A sum of squares for a Heisenberg magnet on a graph of six sites and eight bonds

Site i has spin sᵢ and spin vector Sᵢ (ħ = 1). Enclose the lowest eigenvalue E₀ of
  (a) H = 2S₁·S₂ + 2S₁·S₃ + 4S₂·S₃ + S₂·S₄ + 2S₃·S₅ + 4S₃·S₆ + S₄·S₆ + 2S₅·S₆, with all spins 1/2
  (b) H = −S₁·S₂ + 2S₁·S₃ − S₂·S₃ + S₂·S₄ + 2S₃·S₅ − S₃·S₆ + S₄·S₆ − S₅·S₆, with all spins 1/2

Bounds are rounded outwards (lower ones down, upper ones up). Percentages come from the rounded numbers as printed.

(a) The aim is to write the energy as a constant plus squares A†A, whose means cannot be negative. Write [i j] for 4Sᵢ·Sⱼ. For spins ½, [i j]² = 3 − 2[i j] and [i j][j k] + [j k][i j] = 2[i k]. H is unchanged by the site permutation (1 5)(2 6). Average the ground state over the group that this generates, and write ≃ between operators that then have equal means. Let K = 4H ≃ 4[1 2] + 4[1 3] + 8[2 3] + 2[2 4], and take
  A₁ = 11 + [1 3] + 3[2 3] + [3 5] + 3[3 6]
    A₁² = 181 + 20[1 3] + 48[2 3] + 20[3 5] + 48[3 6] + 6[1 2] + 2[1 5] + 6[1 6] + 6[2 5] + 18[2 6] + 6[5 6] ≃ 181 + 40[1 3] + 96[2 3] + 12[1 2] + 2[1 5] + 12[1 6] + 18[2 6]
  A₂ = [2 3] − 4[3 4] + 3[3 5] − 3[4 6]
    A₂² = 105 − 2[2 3] − 8[2 4] + 6[2 5] − 6[2 3][4 6] − 32[3 4] − 24[4 5] + 24[3 6] − 18[3 5] − 18[3 5][4 6] − 18[4 6] ≃ 105 + 22[2 3] − 26[2 4] + 6[1 6] − 6[2 3][4 6] − 32[3 4] − 24[1 4] − 18[1 3] − 18[1 3][2 4]
  A₃ = 2[1 2] − 2[1 6] − 3[2 6] − 2[3 6]
    A₃² = 63 + 4[1 2] − 26[2 6] − 20[1 6] − 8[1 2][3 6] + 8[1 3] + 12[2 3] − 8[3 6] ≃ 63 + 4[1 2] − 26[2 6] − 20[1 6] − 8[1 2][3 6] + 8[1 3] + 4[2 3]
  A₄ = 22 + [2 3] + 3[3 5] + 6[3 6] + 3[4 6] + 4[5 6]
    A₄² = 697 + 42[2 3] + 162[3 5] + 216[3 6] + 114[4 6] + 180[5 6] + 6[2 5] + 12[2 6] + 6[2 3][4 6] + 8[2 3][5 6] + 18[3 5][4 6] + 36[3 4] + 24[4 5] ≃ 697 + 258[2 3] + 162[1 3] + 114[2 4] + 180[1 2] + 6[1 6] + 12[2 6] + 6[2 3][4 6] + 8[1 2][3 6] + 18[1 3][2 4] + 36[3 4] + 24[1 4]
Let W = A₁² + A₂² + A₃² + A₄², and compare it with the energy term by term:
operator | coefficient in W | in 48K
[1 2] | 12 + 4 + 180 = 196 | 192
[1 3] | 40 − 18 + 8 + 162 = 192 | 192
[2 3] | 96 + 22 + 4 + 258 = 380 | 384
[2 4] | −26 + 114 = 88 | 96
[1 5] | 2 | 0
[1 6] | 12 + 6 − 20 + 6 = 4 | 0
[2 6] | 18 − 26 + 12 = 4 | 0
[2 3][4 6] | −6 + 6 = 0 | 0
[3 4] | −32 + 36 = 4 | 0
[1 4] | −24 + 24 = 0 | 0
[1 3][2 4] | −18 + 18 = 0 | 0
[1 2][3 6] | −8 + 8 = 0 | 0
1 | 181 + 105 + 63 + 697 = 1046 | 0
So 48K ≃ W − 1046 − 4[1 2] + 4[2 3] + 8[2 4] − 2[1 5] − 4[1 6] − 4[2 6] − 4[3 4]. As ⟨W⟩ ≥ 0 and each bracket is −3 or 1, 4E₀ ≥ (−1046 − 4 − 12 − 24 − 2 − 4 − 4 − 4)/48 = −275/12 ≥ −22.9167.

For an upper bound, take −a + b + c + d, where a = (1,2)(3,6)(4,5), b = (1,5)(2,3)(4,6), c = (1,5)(2,4)(3,6), d = (1,4)(2,3)(5,6) are products of singlets (↑↓ − ↓↑)/√2. Between two of them, Sᵢ·Sⱼ is −3/4 or 3/4 times the overlap if their bonds link i to j in an odd or even number of steps, and otherwise 0. So
  ⟨a|H|a⟩ = (3/4)(−2 − 4) = −9/2
  ⟨a|b⟩ = −1/4, ⟨a|H|b⟩ = (−3/16)(−2 + 2 − 4 − 1 − 2 − 4 − 1 + 2) = 15/8
  ⟨a|c⟩ = −1/2, ⟨a|H|c⟩ = (−3/8)(−2 − 1 − 4) = 21/8
  ⟨a|d⟩ = 1/4, ⟨a|H|d⟩ = (3/16)(−2 + 2 − 4 + 1 + 2 − 4 + 1 − 2) = −9/8
  ⟨b|H|b⟩ = (3/4)(−4 − 1) = −15/4
  ⟨b|c⟩ = 1/2, ⟨b|H|c⟩ = (3/8)(−4 − 1 − 4 − 1) = −15/4
  ⟨b|d⟩ = 1/2, ⟨b|H|d⟩ = (3/8)(−4 − 1 − 2) = −21/8
  ⟨c|H|c⟩ = (3/4)(−1 − 4) = −15/4
  ⟨c|d⟩ = 1/4, ⟨c|H|d⟩ = (3/16)(2 − 2 − 4 − 1 + 2 − 4 − 1 − 2) = −15/8
  ⟨d|H|d⟩ = (3/4)(−4 − 2) = −9/2
and ⟨H⟩ = [−9/2 − 2·(15/8) − 2·(21/8) − 2·(−9/8) − 15/4 + 2·(−15/4) + 2·(−21/8) − 15/4 + 2·(−15/8) − 9/2]/[1 − 2·(−1/4) − 2·(−1/2) − 2·(1/4) + 1 + 2·(1/2) + 2·(1/2) + 1 + 2·(1/4) + 1] = −53/10 = −5.3.

Hence −5.7292 ≤ E₀ ≤ −5.3, a gap of 8.1% of the trial energy's depth below the spectrum's mean (at 0). Numerically (uncertified) E₀ ≈ −5.3351, so the lower bound has 92% of the slack.

(b) Average as before. Let K = 4H ≃ −2[1 2] + 4[1 3] − 2[2 3] + 2[2 4], and take
  A₁ = 4 + [2 4] + [4 6]
    A₁² = 22 + 6[2 4] + 6[4 6] + 2[2 6] ≃ 22 + 12[2 4] + 2[2 6]
  A₂ = 3[1 2] + 3[1 5] − [2 5] + 2[3 5]
    A₂² = 69 − 24[1 2] + 16[2 5] − 24[1 5] + 12[1 2][3 5] + 12[1 3] − 4[2 3] − 8[3 5] ≃ 69 − 24[1 2] + 16[1 6] − 24[1 5] + 12[1 2][3 5] + 4[1 3] − 4[2 3]
  A₃ = 9 − [1 2] + 2[1 3] − [2 3] + 2[3 5]
    A₃² = 111 − 24[1 2] + 30[1 3] − 24[2 3] + 28[3 5] − 4[1 2][3 5] + 8[1 5] − 4[2 5] ≃ 111 − 24[1 2] + 58[1 3] − 24[2 3] − 4[1 2][3 5] + 8[1 5] − 4[1 6]
Let W = 10A₁² + A₂² + 4A₃²:
operator | in W | in 60K
[1 2] | −24 + 4·(−24) = −120 | −120
[1 3] | 4 + 4·58 = 236 | 240
[2 3] | −4 + 4·(−24) = −100 | −120
[2 4] | 10·12 = 120 | 120
[2 6] | 10·2 = 20 | 0
[1 6] | 16 + 4·(−4) = 0 | 0
[1 5] | −24 + 4·8 = 8 | 0
[1 2][3 5] | 12 + 4·(−4) = −4 | 0
1 | 10·22 + 69 + 4·111 = 733 | 0
So 60K ≃ W − 733 + 4[1 3] − 20[2 3] − 20[2 6] − 8[1 5] + 4[1 2][3 5]. Thus 4E₀ ≥ (−733 − 12 − 20 − 20 − 8 − 12)/60 = −161/12 ≥ −13.4167.

For an upper bound, take the state with
  S₁ + S₅ (spin 1) and S₃ coupled to spin 1/2 up, with scalar product −1 and ⟨S₁ᶻ⟩ = ⟨S₅ᶻ⟩ = 1/3, ⟨S₃ᶻ⟩ = −1/6
  S₄ and S₂ + S₆ (spin 1) coupled to spin 1/2 up, with scalar product −1 and ⟨S₂ᶻ⟩ = ⟨S₆ᶻ⟩ = 1/3, ⟨S₄ᶻ⟩ = −1/6
In a group of sites at its largest spin p, Sᵢ acts as sᵢ/p times the group's spin, and an inner bond gives sᵢsⱼ. The moments follow from a rule: if spins p and q are coupled to total spin S with Sᶻ = S, the first has the mean z component [S(S+1) + p(p+1) − q(q+1)]/(2S + 2). A bond between separate factors of the state gives ⟨Sᵢᶻ⟩⟨Sⱼᶻ⟩. This gives ⟨H⟩ = −(1/3)·(1/3) + 2·(−1/2) − (1/3)·(−1/6) − 1/2 + 2·(−1/2) − (−1/6)·(1/3) − 1/2 − (1/3)·(1/3) = −28/9 ≤ −3.1111.

Hence −3.3542 ≤ E₀ ≤ −3.1111, a gap of 7.8% of the trial energy's depth below the spectrum's mean (at 0). Numerically E₀ ≈ −3.1624, so the lower bound has 79% of the slack.